A particle in an undecomino

· A · · ·
· B C D ·
· E F G H
I J K · ·

A to K are unit squares. Bound the lowest eigenvalue λ of the continuum −∇² in the lettered region, with ψ = 0 on its walls. Which shared edges matter most to the lower bound?

Bounds are rounded outwards (lower ones down, upper ones up). Gaps and losses come from the printed bounds.

Enlarging the region lowers λ, so the enclosing 5×4 box gives λ ≥ π²(1/25 + 1/16) ≥ 1.011. Rounding it into a disc of the same area 11 also lowers it (Faber–Krahn), so λ ≥ 2.4048²π/11 ≥ 1.651. Along a wall-to-wall chord of length ℓ, the kinetic energy is at least π²/ℓ² per unit probability. Summed over the axis-parallel chords through a point, 1/ℓ² is 1/16 + 1/16 = 1/8 in E; 1/16 + 1/9 = 25/144 in B, F and J; 1/9 + 1/9 = 2/9 in C and K; 1/16 + 1/4 = 5/16 in G; 1/9 + 1/4 = 13/36 in D; 1/16 + 1 = 17/16 in A and H; and no less in I. So λ ≥ π²/8 ≥ 1.233.

The inscribed 3×2 rectangle BCDEFG gives λ ≤ 13π²/36 ≤ 3.565. A better trial state mixes the normalized ground states of three rectangles, each extended by zero: u₁ on BCDEFG (3×2, level 3.565), u₂ on BCEFJK (2×3, level 3.565) and u₃ on EFGH (4×1, level 10.49). Where they overlap, (∫uᵢuⱼ, ∫∇uᵢ·∇uⱼ) is (0.656, 1.44) for u₁u₂; (0.534, 1.65) for u₁u₃; (0.429, 0.737) for u₂u₃. These are rounded to the safe side, and ψ = 10u₁ + 10u₂ + u₃ has ∫ψ² ≥ 351.46 and ∫|∇ψ|² ≤ 1059.23, so λ ≤ 3.014.

Hersch's method gives each shared edge its own number p, and adds p∫ψ² over that edge to the energy on one side and −p∫ψ² on the other, which changes nothing in total. Each square then separates into intervals with these Robin coefficients at their ends (∞ at walls), and λ is at least the lowest square's level. The table gives each interval's two coefficients and its ground state, with rounded constants and coordinates measured within the square, and adds up the exact levels, each rounded down.

square | x ends: ground state | y ends: ground state | level ≥
A | (∞, ∞): sin(πx) | (−2.74, ∞): sinh(2.72(1−y)) | 9.869 − 7.378 = 2.491
B | (∞, −0.28): sin(1.37x) | (−0.44, 2.74): sin(0.780(1−y) + 0.28) | 1.874 + 0.608 = 2.482
C | (0.28, 0.57): cos(0.882x − 0.31) | (−0.36, ∞): sin(1.30(1−y)) | 0.777 + 1.692 = 2.469
D | (−0.57, ∞): sin(1.09(1−x)) | (−0.52, ∞): sin(1.14(1−y)) | 1.184 + 1.309 = 2.493
E | (∞, −0.36): sin(1.30x) | (0.4, 0.44): cos(0.885y − 0.42) | 1.692 + 0.784 = 2.476
F | (0.36, 1.11): cos(1.10x − 0.32) | (1.17, 0.36): cos(1.12y − 0.81) | 1.217 + 1.252 = 2.469
G | (−1.11, 2.74): sinh(0.966(1−x) + 0.37) | (∞, 0.52): sin(1.85y) | −0.934 + 3.405 = 2.471
H | (−2.74, ∞): sinh(2.72(1−x)) | (∞, ∞): sin(πy) | −7.378 + 9.869 = 2.491
I | (∞, −2.74): sinh(2.72x) | (∞, ∞): sin(πy) | −7.378 + 9.869 = 2.491
J | (2.74, −0.29): sin(0.941x + 0.33) | (∞, −0.4): sin(1.26y) | 0.885 + 1.598 = 2.483
K | (0.29, ∞): sin(1.74(1−x)) | (∞, −1.17): sinh(0.726y) | 3.014 − 0.528 = 2.486

Hence λ ≥ 2.469, set by C and F. Subdividing tightens this. Each row below uses the optimal p on its grid for the lower bound, and Rayleigh–Ritz with piecewise biquadratic functions for the upper one. Graded parts grow as 1:3:5:… from both ends.

parts per side | numbers p | functions | lower | upper | gap/upper | time
1 | 13 | 27 | 2.475 | 2.670 | 7.3% | 8 ms
2 equal | 70 | 141 | 2.539 | 2.643 | 3.9% | 20 ms
4 equal | 316 | 633 | 2.585 | 2.634 | 1.9% | 40 ms
8 equal | 1336 | 2673 | 2.608 | 2.631 | 0.87% | 0.1 s
8 graded | 1336 | 2673 | 2.617 | 2.629 | 0.46% | 0.1 s
16 graded | 5488 | 10977 | 2.6249 | 2.6281 | 0.12% | 0.7 s

The certificate's 2.469 closes 84% of the gap between Faber–Krahn's 1.651 and the upper bound 2.6281.

The undivided squares give 2.475 with optimal p. Here one edge at a time is held at p = 0, a plain Neumann cut, and the others are re-optimized.

edge | size of its best p | λ ≥ | loss
F–K | 1.18 | 2.149 | 0.326
F–G | 1.11 | 2.166 | 0.309
A–B | 2.74 | 2.368 | 0.107
I–J | 2.74 | 2.376 | 0.099
C–F | 0.36 | 2.394 | 0.081
E–F | 0.36 | 2.395 | 0.080
G–H | 2.74 | 2.404 | 0.071
C–D | 0.57 | 2.426 | 0.049
D–G | 0.52 | 2.431 | 0.044
B–E | 0.44 | 2.441 | 0.034
E–J | 0.40 | 2.444 | 0.031
B–C | 0.28 | 2.456 | 0.019
J–K | 0.30 | 2.463 | 0.012

The largest p, 2.74 at A–B (tied with two others), isn't the most needed: its two squares hold 7.8% of the best trial state, and those of F–K hold 41%.